Model of an ion on its first red and second blue sidebands: bounds on ⟨a†a⟩

A doublet (σz = ±1, σ₊ = σ₋† = |↑⟩⟨↓|) couples to an untruncated oscillator a. In units of a's quantum,
H = a†a + 1.5σz + 0.2(aσ₊ + a†σ₋) + 0.1(a†²σ₊ + a²σ₋).
Enclose ⟨a†a⟩ in the lowest of the states that H connects to |0,↓⟩ (no quanta).

Bounds are rounded outwards (lower ones down, upper ones up), and pivots are rounded down. Widths come from the printed numbers.

aσ₊ annihilates |0,↓⟩, and a†²σ₊ and a†σ₋ alternately generate |0,↓⟩, |2,↑⟩, |3,↓⟩, |5,↑⟩, |6,↓⟩, …. In this chain d(n) = ⟨n|H|n⟩ and β(n) = ⟨n−1|H|n⟩², counting sites from 0.
|3j,↓⟩: d(2j) = 3j − 1.5, β(2j) = 0.04(3j).
|3j+2,↑⟩: d(2j+1) = (3j+2) + 1.5 = 3j + 3.5, β(2j+1) = 0.01(3j+2)(3j+1).
Thus d = −1.5, 3.5, 1.5, 6.5, 4.5, 9.5, 7.5, 12.5, … and β = 0, 0.02, 0.12, 0.2, 0.24, 0.56, 0.36, 1.1, ….

The lowest state is a trial state for H + εa†a, whose lowest level therefore obeys E(ε) ≤ E(0) + ε⟨a†a⟩. So E(0) is needed from above, and E(±ε) from below. The state ψ = (100, −3) has Σψ² = 10009 and Σdψ² = −15000 + 31.5 = −14968.5, and the links subtract 2(300√0.02) ≥ 84.8, so ⟨H⟩ ≤ (−14968.5 − 84.8)/10009 ≤ −1.5039. Its own value of a†a, (18)/10009 ≈ 0.00180, is no bound.

For ε = 0.05, d(2j) = 3.15j − 1.5 and d(2j+1) = 3.15j + 3.6. For any weight q > 0, a link can lower the energy by at most qψ(n)² + (β/q)ψ(n−1)², by a completed square. So H ≥ diag R, with R(n) = d(n) − q(n) − β(n+1)/q(n+1) and q(0) = 0. The weights q(2j) = 0.8(3j) and q(2j+1) = 0.8(3j+2) give
R(2j) = 3.15j − 1.5 − 0.8(3j) − 0.0125(3j+1) = 0.7125j − 1.5125,
R(2j+1) = 3.15j + 3.6 − 0.8(3j+2) − 0.05 = 0.75j + 1.95.
Beyond site 3, R(n) ≥ R(4) = −0.0875 ≥ x = −1.5041, so there the pivots of H − x, eliminated inwards by p(n) = d(n) − x − β(n+1)/p(n+1), are at least q(n). From q(4) = 4.8, rounding down:
p(3): 8.2541 − 0.24/4.8 → 8.2041
p(2): 3.1541 − 0.2/8.2041 → 3.1297
p(1): 5.1041 − 0.12/3.1297 → 5.0657
p(0): 0.0041 − 0.02/5.0657 → 0.0001
All are positive, so E(0.05) ≥ −1.5041.

For ε = −0.05, d(2j) = 2.85j − 1.5 and d(2j+1) = 2.85j + 3.4. The same q gives R(2j) = 0.4125j − 1.5125 and R(2j+1) = 0.45j + 1.75. Beyond site 3, R(n) ≥ R(4) = −0.6875 ≥ x = −1.5043, and from q(4) = 4.8:
p(3): 7.7543 − 0.24/4.8 → 7.7043
p(2): 2.8543 − 0.2/7.7043 → 2.8283
p(1): 4.9043 − 0.12/2.8283 → 4.8618
p(0): 0.0043 − 0.02/4.8618 → 0.0001
So E(−0.05) ≥ −1.5043.

Hence ⟨a†a⟩ ≥ (−1.5041 + 1.5039)/0.05 = −0.004 (which is trivial) and ⟨a†a⟩ ≤ (−1.5039 + 1.5043)/0.05 = 0.008. With more digits in the energies, and ⟨a†a⟩ ≈ 0.00166 as the scale:
last site kept | ε | lower | upper | width/⟨a†a⟩
1 | ±0.1 | 0.00116 | 0.00210 | 0.57
1 | ±0.01 | −0.0025 | 0.0057 | 4.9
1 | ±0.001 | −0.039 | 0.042 | 49
3 | ±0.1 | 0.00158 | 0.00174 | 0.096
3 | ±0.01 | 0.001647 | 0.001663 | 0.0096
3 | ±0.001 | 0.0016526 | 0.0016578 | 0.0031
5 | ±0.1 | 0.00158 | 0.00174 | 0.096
5 | ±0.01 | 0.001648 | 0.001663 | 0.0090
5 | ±0.001 | 0.0016544 | 0.0016560 | 9.6e-4

The curvature −E″(0) ≈ 0.0014 adds about 0.0014|ε| to the width at small ε, while errors in the energies are divided by |ε|. From the row with last site 5 and ε = ±0.001, 0.0016544 ≤ ⟨a†a⟩ ≤ 0.0016560.